The best order of 5 unequal ions in a linear harmonic trap

5 classical particles move on the x axis: 2 of kind A (charge q = 1, trap energy 0.5x²), 1 of kind B (charge q = 1, trap energy x²) and 2 of kind C (charge q = 1, trap energy 2x²). A pair at distance r adds qq′/r. Find the order in the ground state, and enclose its energy E₀.

Bounds, including the cost of other orders, are rounded outwards (lower ones down, upper ones up), and the closest rival's energy down and its slack up. Percentages come from the printed bounds.

Clusters first. Write each trap energy as kx²/2. The k total 12, so Lagrange's identity bounds the trap energy below by Σ_pairs kk′r²/24, and each pair can be minimized alone.
pair | number | energy | best r | minimum
AA | 1 | (1/24)r² + 1/r | 2.289 | 0.6552
AB | 2 | (1/12)r² + 1/r | 1.817 | 0.8255
AC | 4 | (1/6)r² + 1/r | 1.442 | 1.0400
BC | 2 | (1/3)r² + 1/r | 1.145 | 1.3104
CC | 1 | (2/3)r² + 1/r | 0.909 | 1.6510
So E₀ ≥ 10.73. The sum of a triple's three such pair energies has the minimum (certified as below) ABA 2.4137 (×1), ACA 2.7630 (×2), ACB 3.2557 (×4), ACC 3.9120 (×2), BCC 4.6016 (×1). Each pair lies in 3 triples, and dividing the total by 3 gives E₀ ≥ 11.12. The 5 clusters of 4, divided by 3, give 11.61.

In a fixed order each pair energy is convex in x′ − x, so it lies above its tangent at trial positions, a constant force qq′/r². The particles then decouple. With G the net force on one from the others, minimizing kx²/2 − Gx gives E ≥ E_trial − Σ (kx − G)²/(2k) for that whole order. Take ABCCA at −1.8, −0.8, −0.1, 0.5, 1.6. For each later particle, a row gives the distance, the pair energy and the force on that particle.
A₁ | 1, 1, 1 | 1.7, 0.588, 0.346 | 2.3, 0.435, 0.189 | 3.4, 0.294, 0.087
B₂ | 0.7, 1.429, 2.041 | 1.3, 0.769, 0.592 | 2.4, 0.417, 0.174
C₃ | 0.6, 1.667, 2.778 | 1.7, 0.588, 0.346
C₄ | 1.1, 0.909, 0.826
particle | G | kx | slack
A₁ | −1.622 | −1.8 | 0.016
B₂ | −1.807 | −1.6 | 0.011
C₃ | −0.737 | −0.4 | 0.014
C₄ | 2.733 | 2 | 0.067
A₅ | 1.433 | 1.6 | 0.014
The rows' pair energies sum to 2.317 + 2.615 + 2.255 + 0.909, and the trap adds 4.060. The minimum for ABCCA is therefore in [12.03, 12.16].

trial for ABCCA | lower | upper | gap/E₀
equal spacing 0.8 from −1.7, matched to the equilibrium | 10.9 | 12.5 | 13%
equilibrium rounded to 0.1 | 12.03 | 12.16 | 1.1%
equilibrium rounded to 0.01 | 12.1304 | 12.1323 | 0.016%
equilibrium rounded to 0.001 | 12.131912 | 12.131927 | 0.00012%
Measured from the final upper bound, the cluster bounds leave 12%, 8.3% and 4.3%.

The closest rival, ACBCA, taken at −1.6, −0.6, 0, 0.6, 1.6, has the unbalanced forces −0.095, −0.279, 0, 0.279, 0.095, so it can't go below its energy less its slack, 12.638 − 0.029 = 12.609. Certifying all 16 orders (up to reflection) at their equilibria, in interval arithmetic, took 0.02 s.
rank | order | spacings | E, at least
1 | ABCCA | 0.95, 0.71, 0.65, 1.03 | 12.131924
2 | ACBCA | 1.02, 0.62, 0.62, 1.02 | 12.629
3 | AACCB | 0.89, 0.79, 0.64, 0.80 | 12.639
4 | ACCAB | 1.02, 0.64, 0.70, 0.70 | 13.083
5 | AABCC | 0.86, 0.75, 0.64, 0.65 | 13.51
6 | AACBC | 0.88, 0.78, 0.62, 0.61 | 13.59
7 | ACACB | 1.01, 0.60, 0.60, 0.78 | 13.66
8 | ABCAC | 0.94, 0.69, 0.62, 0.58 | 14.02
9 | ABACC | 0.91, 0.65, 0.62, 0.64 | 14.05
10 | ACBAC | 1.01, 0.60, 0.61, 0.57 | 14.63
11 | ACABC | 1.00, 0.58, 0.60, 0.59 | 14.72
12 | BACAC | 0.68, 0.69, 0.62, 0.58 | 15.02
13 | BAACC | 0.66, 0.65, 0.61, 0.63 | 15.12
14 | BCAAC | 0.76, 0.58, 0.59, 0.55 | 15.77
15 | CABAC | 0.55, 0.59, 0.59, 0.55 | 16.76
16 | CAABC | 0.54, 0.58, 0.57, 0.57 | 16.92
The first equilibrium's energy is at most 12.131925. So 12.131924 ≤ E₀ ≤ 12.131925, and the ground state is ABCCA. Any inequivalent order costs at least 0.49 more, about 4.0% of E₀.